One proton and eight neutrons in the 0h11/2 shell with a Gaussian force: bounds on the lowest I = 5/2, T = 7/2 level

One proton and eight neutrons occupy one j = 11/2 orbit, a finite basis of 24 states. In MeV,
H = −2 n₀ − 0.81 n₁ − 0.78 n₂ − 0.83 n₃ − 0.27 n₄ − 0.7 n₅ − 0.06 n₆ − 0.75 n₇ + 0.1 n₈ − 1.06 n₉ + 0.24 n₁₀ − 3.06 n₁₁,
where n_J counts the pairs of angular momentum J = 0, …, 11 (isospin 1 for even J, 0 for odd). The pair energies come, scaled and rounded, from an attraction ∝ exp(−r²/μ²) in even partial waves, and a repulsion half as strong in odd ones, with μ = 1 in units of the oscillator length. Bound E, the lowest of the 16 levels with total spin I = 5/2 and isospin T = 7/2.

Bounds are rounded outwards (lower ones down, upper ones up), and the certificate's collected terms down. Gaps and percentages come from the printed numbers.

⟨H⟩ depends only on the mean n_J ≥ 0, so minimizing it under any conditions that every state obeys bounds E from below. There are 9·8/2 = 36 pairs, so E ≥ 36·(−3.06) = −110.16. Written as a sum over pairs, T² fixes Y = n₀ + n₂ + n₄ + n₆ + n₈ + n₁₀ at T(T + 1)/2 + 3·9·7/8 = 63/2. Likewise I² fixes X = 2 n₁ + 6 n₂ + 12 n₃ + 20 n₄ + 30 n₅ + 42 n₆ + 56 n₇ + 72 n₈ + 90 n₉ + 110 n₁₀ + 132 n₁₁ at I(I + 1) + 9·7·j(j + 1) = 35/4 + 9009/4 = 2261. These sum rules give −42.83, at n₀ = 899/55, n₁₀ ≈ 15.15 and n₁₁ = 9/2.

The square of the rank-k multipole operator (k = 2, …, 11) can't be negative. Recoupled into pairs, it is G_k = 9 + 2 Σ R_k(J) n_J ≥ 0, with R_k(J) = −12(−1)^J{11/2 11/2 J; 11/2 11/2 k} (a 6j symbol). The isovector one (k ≥ 1) is G′_k = 27 + 2 (Σ_(J even) − 3 Σ_(J odd)) R_k(J) n_J ≥ 0. The SO(5) quasi-spin Casimir gives n₀ = [(9 − v)(21 − v)/4 + t(t + 1) − 63/4]/12 at seniority v and reduced isospin t. State counting allows (v, t) = (3, 3/2), (3, 1/2), (5, 5/2) and (5, 3/2), with n₀ = 5/4, 1, 3/4 and 1/3, so 1/3 ≤ n₀ ≤ 5/4.

Of these 23 inequalities the minimum violates twelve. Each step imposes the violated one that raises the bound most. Only the closest runners-up are named, and bounds come from the unrounded minima.
1. G₁₁ = 9 − (1352078 n₀ − 1144066 n₁ + 817190 n₂ − 490314 n₃ + 245157 n₄ − 100947 n₅ + 33649 n₆ − 8855 n₇ + 1771 n₈ − 253 n₉ + 23 n₁₀ − n₁₁)/676039 is −23.7 there. Imposing G₁₁ ≥ 0 gives E ≥ −21.17, at n₀ ≈ 4.00, n₆ ≈ 19.97, n₁₀ ≈ 7.53 and n₁₁ = 9/2. In its place, n₀ ≤ 5/4 would give −25.30, G₃ (which was −33) would give −28.17 and G₅ (which was −33) would give −28.47.
2. Imposing n₀ ≤ 5/4 gives E ≥ −18.96, at n₀ = 5/4, n₂ ≈ 4.67, n₆ ≈ 17.28, n₁₀ ≈ 8.30 and n₁₁ = 9/2. In its place, G₉ (which was −15) would give −19.60, G′₁ (which was −12) would give −20.17 and G₅ (which was −17) would give −21.09.
3. G′₁ = 27 − (286 n₀ − 834 n₁ + 262 n₂ − 714 n₃ + 206 n₄ − 498 n₅ + 118 n₆ − 186 n₇ − 2 n₈ + 222 n₉ − 154 n₁₀ + 726 n₁₁)/143 is −12.2 there. Imposing G′₁ ≥ 0 gives E ≥ −17.33, at n₀ = 5/4, n₁ ≈ 0.8399, n₂ ≈ 5.991, n₆ ≈ 13.651, n₁₀ ≈ 10.608 and n₁₁ ≈ 3.660. In its place, G₉ (which was −3.2) would give −18.80.
4. G₅ = 9 − (14586 n₀ + 8466 n₁ − 102 n₂ − 5950 n₃ − 5695 n₄ − 307 n₅ + 4953 n₆ + 4269 n₇ − 2445 n₈ − 5625 n₉ + 4851 n₁₀ − 1089 n₁₁)/7293 is −10.2 there. Imposing G₅ ≥ 0 gives E ≥ −17.18, at n₀ = 5/4, n₁ ≈ 0.840, n₂ ≈ 6.21, n₆ ≈ 7.76, n₈ ≈ 9.94, n₁₀ ≈ 6.34 and n₁₁ ≈ 3.66. In its place, G₈ (which was −2.5) would give −17.28.
5. G₈ = 9 + (92378 n₀ − 646 n₁ − 47158 n₂ + 4522 n₃ + 36499 n₄ − 15485 n₅ − 25365 n₆ + 36411 n₇ − 22287 n₈ + 7681 n₉ − 1463 n₁₀ + 121 n₁₁)/46189 is −4.10 there. Imposing G₈ ≥ 0 gives E ≥ −17.15, at n₀ = 5/4, n₁ ≈ 0.840, n₂ ≈ 5.54, n₄ ≈ 2.32, n₆ ≈ 7.34, n₈ ≈ 7.03, n₁₀ ≈ 8.02 and n₁₁ ≈ 3.66.
Now all 23 hold. For a certificate, subtract the conditions with rounded multipliers, collect terms, and give all 36 pairs the lowest coefficient:
H ≥ H − 0.50396 G₁₁ − 0.79067 (5/4 − n₀) − 0.13305 G′₁ − 0.016193 G₅ − 0.0085634 G₈ − 2.5003 (Y − 63/2) − 0.00025308 (X − 2261)
≥ 69.9925 − 2.4204 n₀ − 2.4205 n₁ − 2.4204 n₂ − 1.8770 n₃ − 2.4204 n₄ − 1.2441 n₅ − 2.4204 n₆ − 0.9412 n₇ − 2.4204 n₈ − 0.8904 n₉ − 2.4204 n₁₀ − 2.4204 n₁₁
≥ 69.9925 − 36·2.4205 ≥ −17.15.
Leaving out one group at a time, the linear program falls to −20.50 without the odd-rank G_k, to −18.76 without the G′_k, to −18.15 without seniority and to −17.18 without the even-rank G_k.

Trial states in this sector bound E from above. One of greatest G₂, with n_J ≈ 0.43, 0.23, 3.91, 0.61, 4.46, 0.91, 6.37, 0.53, 6.51, 0.60, 9.81, 1.62, gives E ≤ −9.80. The best I = 5/2, T = 7/2 vector in 316 determinants (80 ms), with n_J ≈ 0.87, 0.24, 3.02, 0.56, 4.48, 0.94, 6.11, 0.63, 8.10, 0.47, 8.92, 1.66, gives E ≤ −10.09. The best vector's excess of 7.06 MeV over −17.15 comes from the certificate's terms (multiplier times value in the unrounded state), led by 0.13305·17.0 for G′₁ (32%), 0.50396·2.61 for G₁₁ (19%), 1.1764·0.939 for n₅ (16%), 1.4793·0.632 for n₇ (13%) and 1.5301·0.469 for n₉ (10%).

For O of the form a†a†a† (T1) or a†a†a (T2), the three-body terms of O†O + OO† ≥ 0 cancel, which leaves 61 matrix conditions on the n_J, of size ≤ 12. Step 5 violates 14, above all T2 at rank 13/2 and isospin 1/2. That one implies −17 n₀ + 77 n₁ − 30 n₂ + 110 n₃ − 4 n₄ + 60 n₅ − 8 n₆ + 45 n₇ + 5 n₈ + 7 n₉ + 21 n₁₀ − 49 n₁₁ ≥ 0, where step 5 has −167, and this cut alone gives −16.30. With all 61, a minimum (uncertified) has n_J ≈ 1.25, 0.39, 4.33, 1.06, 4.47, 0.22, 5.78, 0.00, 5.61, 0.02, 10.06, 2.81.
conditions | E ≥ | gap | time
sum rules | −42.83 | 1509% | <1 ms
linear program | −17.15 | 325% | 3 ms
+ T1 | −17.15 | 325% | 40 ms
+ T2 | −14.43 | 200% | 0.1 s
Gaps to the upper bound are shares of the 2.17 MeV of binding below −7.92, the mean energy of all T = 7/2 states. So −14.43 ≤ E ≤ −10.09 MeV, with the lower bound from the T2 row, whose own certificate isn't printed.

Adding ⟨H⟩ ≤ −10.09 and extremizing each n_J encloses its mean in the true lowest state.
J | linear program | + T1, T2
0 | 0.33 to 1.25 | 0.33 to 1.25
1 | 0.00 to 2.61 | 0.00 to 1.77
2 | 0.00 to 6.88 | 1.11 to 5.52
3 | 0.00 to 3.05 | 0.00 to 2.50
4 | 0.28 to 10.51 | 2.05 to 8.41
5 | 0.00 to 3.22 | 0.00 to 2.49
6 | 0.15 to 13.11 | 3.51 to 10.64
7 | 0.00 to 3.33 | 0.00 to 2.79
8 | 1.23 to 15.82 | 4.58 to 13.64
9 | 0.00 to 4.03 | 0.00 to 2.72
10 | 2.68 to 12.45 | 5.26 to 11.02
11 | 0.46 to 3.67 | 0.92 to 2.85